Quantum energy of scalar vibrations on a three-dimensional net with coordination 4 and 6 at T = 1/8

The infinite net has sites A, B, C and D in each cell (r₁,r₂,r₃). The bonds are A–B, A–B(1,0,0), A–C, A–C(0,0,−1), B–C(0,1,0), B–C(0,1,−1), B–D, B–D(0,0,−1), C–D, C–D(1,0,0) and their translates, where a bare letter means cell 0. Each site has one displacement u, with mass 1 and a pinning energy (1/2)u². Bonds have energy ½κ(u − u′)², with κ = 1 on every bond. With ħ and Boltzmann's constant 1, bound W, the excess of the quantum over the classical mean energy per mode.

Bounds are rounded outwards (lower ones down, upper ones up), and the gaps between them come from the printed numbers. The factor by which the site weights grow is rounded up to a multiple of 1/2.

W is the mean of g = T(y coth y − 1), y = 4√x, over the eigenvalues x = ω² of D, the matrix of force constants. As a sum of 2Tx/(x + ν²) over Matsubara frequencies ν, g(x) has derivatives of alternating sign. The absolute entries of D map the site weights (2, 3, 3, 2) to (22, 35, 35, 22), at most 12 times as much, so x ≤ 12, and pinning gives x ≥ 1.

Summing the squares in a row of Dᵏ gives the diagonal of D²ᵏ.
At A and D, D²: 5² + 4×1² = 29; D⁴: 29² + 4×12² + 5×2² + 10×1² = 1447; D⁶: 193² + 2×121² + 2×120² + 38² + 4×34² + 6×19² + 4×17² + 4×4² + 6×3² + 8×2² + 16×1² = 104887.
At B and C, D²: 7² + 6×1² = 55; D⁴: 55² + 2×14² + 4×12² + 7×2² + 8×1² = 4029; D⁶: 461² + 2×160² + 2×121² + 2×120² + 2×40² + 5×38² + 8×19² + 8×4² + 6×3² + 14×2² + 2×1² = 335351.

For k = 0, 1, …, the moments mₖ = ⟨xᵏ⟩ begin 1, 6, 42, 327, 2738, 24111, 220119, 2064236. The means of (12 − x)xᵏ begin 6, 30, 177, 1186, 8745, 69213. Those of (x − 1)xᵏ begin 5, 36, 285, 2411, 21373, 196008, and with both factors 24, 147, 1009, 7559.

A Gauss, Radau or Lobatto rule replaces the spectrum by a few weighted nodes with the same moments up to order K, fixing none, one or both ends of x's range as nodes. The others are the roots of a polynomial that is orthogonal under the weight which vanishes at those ends. The rule integrates a Hermite interpolant of g, whose remainder has one sign, so rules with a node at 1 give lower bounds and the others upper bounds.
K = 1: Lobatto gives (6/11) g(1) + (5/11) g(12) ≈ 0.205 + 0.730, so W ≥ 0.935.
   Gauss gives g(6), so W ≤ 1.100.
K = 2: Radau gives (6/31) g(1) + (25/31) g(36/5) ≈ 0.0726 + 0.9812, so W ≥ 1.053.
   Radau gives (6/7) g(5) + (1/7) g(12) ≈ 0.851 + 0.230, so W ≤ 1.081.
K = 3: Lobatto gives (54/451) g(1) + 0.7971 g(49/8) + (43/517) g(12) ≈ 0.0449 + 0.8867 + 0.1337, so W ≥ 1.0653.
   Gauss, from the roots of 2x² − 25x + 66, gives 0.55077 g((25 − √97)/4) + 0.44923 g((25 + √97)/4) ≈ 0.46711 + 0.60683, so W ≤ 1.0740.
K = 4: Radau, from the roots of 129x² − 1795x + 5571, gives (219/3905) g(1) + 0.6084 g(4.673) + 0.33555 g(9.2418) ≈ 0.0210 + 0.5815 + 0.4681, so W ≥ 1.0706.
   Radau, from the roots of 54x² − 602x + 1417, gives 0.4388 g(3.376) + 0.52416 g(7.7717) + (73/1969) g(12) ≈ 0.3483 + 0.6651 + 0.0596, so W ≤ 1.0730.
K = 5: Lobatto, from the roots of 2607x² − 33093x + 93092, gives 0.039498 g(1) + 0.5298803 g(4.207955) + 0.4088355 g(8.485946) + 0.021786 g(12) ≈ 0.014825 + 0.477245 + 0.544378 + 0.035011, so W ≥ 1.07145.
   Gauss, from the roots of 219x³ − 4062x² + 22451x − 35715, gives 0.269188 g(2.77773) + 0.5024797 g(6.023830) + 0.2283325 g(9.746383) ≈ 0.1906736 + 0.5538204 + 0.3278763, so W ≤ 1.07238.
K = 6: Radau, from the roots of 17107x³ − 352178x² + 2239063x − 4296103, gives 0.024753 g(1) + 0.393900 g(3.60424) + 0.412953 g(6.93403) + 0.168394 g(10.0485) ≈ 0.009291 + 0.324669 + 0.492086 + 0.245850, so W ≥ 1.07189.
   Radau, from the roots of 27201x³ − 460722x² + 2300241x − 3286637, gives 0.19633743 g(2.481485) + 0.48949533 g(5.342972) + 0.30226680 g(9.11323) + 0.011900438 g(12) ≈ 0.1301014 + 0.5045441 + 0.4184601 + 0.0191246, so W ≤ 1.07224.

Gaps are relative to the last row's midpoint, W ≈ 1.07, and some odd K are skipped.
K | W ≥ | W ≤ | gap/W
6 | 1.07189 | 1.07224 | 0.033%
7 | 1.07199 | 1.07215 | 0.015%
8 | 1.072069 | 1.072125 | 0.0052%
10 | 1.072096 | 1.072107 | 0.0010%
12 | 1.0721007 | 1.0721029 | 0.00021%
13 | 1.07210139 | 1.07210237 | 9.2×10⁻⁵%
These rules and 16 exact moments took 0.1 s. The Wigner–Kirkwood series begins 4 − 448/15 + 111616/315 − 22429696/4725 ≈ −4419, with growing terms. At K = 8, knowing only x ≤ 24 gives W ≤ 1.072136, and having no ceiling W ≤ 1.072145, which multiply the gap by 1.2 and 1.4. A floor of 0 in place of 1 gives W ≥ 1.071940, which multiplies it by 3.3.

Taking diagonal elements on D alone, with moments 1, 5, 29, 193, 1447, 11911, …, bounds its kinetic energy per coordinate: 0.54838785 ≤ ⟨p²/2m⟩ ≤ 0.54838829, where classically it is 1/16.